The 0–0 Franck–Condon factor for ⁸⁰Se¹⁹F → ⁸⁰Se¹⁹F⁺

In the photoionization of ⁸⁰Se¹⁹F, each electronic state has a vibrational Hamiltonian H = −B d²/dρ² + V on ρ = r/rₑ > 0, where r is the bond length and z = 1 − 1/ρ. In cm⁻¹, for the reduced mass 15.349 u, without rotation or electron spin:

⁸⁰Se¹⁹F (²Π): rₑ = 1.747 Å, B = 0.3599, V = 334000z² − 393000z³ − 245000z⁴ − 1158000z⁵ + 12000000z⁶, fitted to CCSD(T)/def2-TZVPP energies from 1.56 to 2.08 Å.
⁸⁰Se¹⁹F⁺ (³Σ⁻): rₑ = 1.665 Å, B = 0.3962, V = 425600z² − 534000z³ − 550000z⁴ − 1874000z⁵ + 22000000z⁶, fitted to CCSD(T)/def2-TZVPP energies from 1.49 to 1.96 Å.

Outside those ranges each V is only made to keep a single well. These rounded numbers define the problem. Use energy bounds to enclose q, the squared overlap in r of the two exact ground states. All claims are about this model, not about experiment.

Bounds, including any figure marked "at least", are rounded outwards (lower ones down, upper ones up), with Eckart's ε − L and α rounded up, and β − L down. Percentages, ratios and ⟨V⟩ (as ε less the kinetic energy) come from the printed numbers, but ε − L for several functions does not.

If a trial state has energy ε, and L ≤ E₀ and ε < β ≤ E₁, then Eckart's inequality limits its angle α from the ground state: sin²α ≤ (ε − L)/(β − L), in radians. A better L is Temple's, ε − σ²/(β − ε), where σ² is the energy variance. Kratzer's potential D(z − η)² supplies a first L, and β, through its levels D(1 − η)²(1 − g/n²), with g = D/B and n = v + ½ + √(g + ¼).

For ⁸⁰Se¹⁹F, V ≥ 249190z² (g = 692390) gives L = 299.2, and V ≥ 250000(z − 0.0008)² − 1 gives β = 895.1. The state ρ^961.9 exp(−960ρ) has kinetic energy 0.3599·960²/1922.8 = 172.500 and ⟨V⟩ ≈ 173.360, so ε ≤ 345.860. Then sin²α ≤ 46.7/595.9, and α ≤ 0.284. Its energy variance is 134.5, so Temple's bound is L = 345.615, which gives sin²α ≤ 0.245/549.4 and α ≤ 0.0212. On a grid, uncertified, α = 0.0056.

For ⁸⁰Se¹⁹F⁺, V ≥ 312400z² (g = 788490) gives L = 351.6, and V ≥ 315000(z − 0.001)² − 2 gives β = 1053.1. The state ρ^1033.95 exp(−1032ρ) has kinetic energy 0.3962·1032²/2066.9 = 204.152 and ⟨V⟩ ≈ 205.335, so ε ≤ 409.487. Then sin²α ≤ 57.9/701.5, and α ≤ 0.292. Its energy variance is 200.2, so Temple's bound is L = 409.175, which gives sin²α ≤ 0.312/643.9 and α ≤ 0.0221. On a grid, uncertified, α = 0.0058.

In r the trial states decay as exp(−549.51345r) and exp(−619.81982r), and peak at 1.7505 and 1.6681 Å. With I(n, k) = Γ(n)/kⁿ their overlap is

I(1996.85, 1169.33327)/√(I(1924.8, 1099.0269)·I(2068.9, 1239.63964)) ≈ 0.56041 ≈ cos 0.97592.

Angles between states obey the triangle inequality, so with Temple's bounds the exact states are 0.97592 ± 0.0433 apart, and 0.274 ≤ q ≤ 0.355. The table's later rows mix in neighbouring powers of ρ, equally on both sides, and θ is the angle between the two trial states.

functions | L from | ε − L of ⁸⁰Se¹⁹F | α of ⁸⁰Se¹⁹F | ε − L of ⁸⁰Se¹⁹F⁺ | α of ⁸⁰Se¹⁹F⁺ | θ | q | width/0.315010 | time
1 | Kratzer | 46.7 | 0.284 | 57.9 | 0.292 | 0.9759 | [0.00, 0.85] | 270% | –
1 | Temple | 0.245 | 0.0212 | 0.312 | 0.0221 | 0.97592 | [0.274, 0.355] | 26% | 5 ms
3 | Temple | 0.245 | 0.0212 | 0.310 | 0.0220 | 0.97591 | [0.274, 0.355] | 26% | 7 ms
5 | Temple | 0.000117 | 0.000462 | 0.000159 | 0.000498 | 0.9749220 | [0.3140, 0.3159] | 0.60% | 10 ms
7 | Temple | 2.33×10⁻⁶ | 6.52×10⁻⁵ | 5.15×10⁻⁶ | 8.95×10⁻⁵ | 0.9749108 | [0.31484, 0.31514] | 0.095% | 20 ms
9 | Temple | 4.15×10⁻⁸ | 8.70×10⁻⁶ | 5.54×10⁻⁸ | 9.28×10⁻⁶ | 0.97491019 | [0.314976, 0.315010] | 0.011% | 30 ms

Three functions gain almost nothing over one. From 1 to 9 functions the sum of Temple's two gaps shrinks 5700000-fold, but that of the angles, which go as their square roots, only 2400-fold. In the last row ⁸⁰Se¹⁹F⁺ contributes 52% of the total. Harmonic states exp(−a(r − rₑ)²/2), with a₁ = 315.643 and a₂ = 373.865 Å⁻² and centres 0.082 Å apart, would give q = [2√(a₁a₂)/(a₁ + a₂)]·exp(−0.082²a₁a₂/(a₁ + a₂)) ≈ 0.315254, too high by at least 0.00024. In the Franck–Condon approximation, at least 68.4% of the transitions leave ⁸⁰Se¹⁹F⁺ vibrationally excited. The nine functions put the zero-point energies in [345.79530, 345.79531] and [409.40496, 409.40497], so it changes by an amount in [63.60965, 63.60967] cm⁻¹.

Gaps and ratios use the printed bounds unless stated. Intermediate decimals and uncertified values are each rounded from full precision.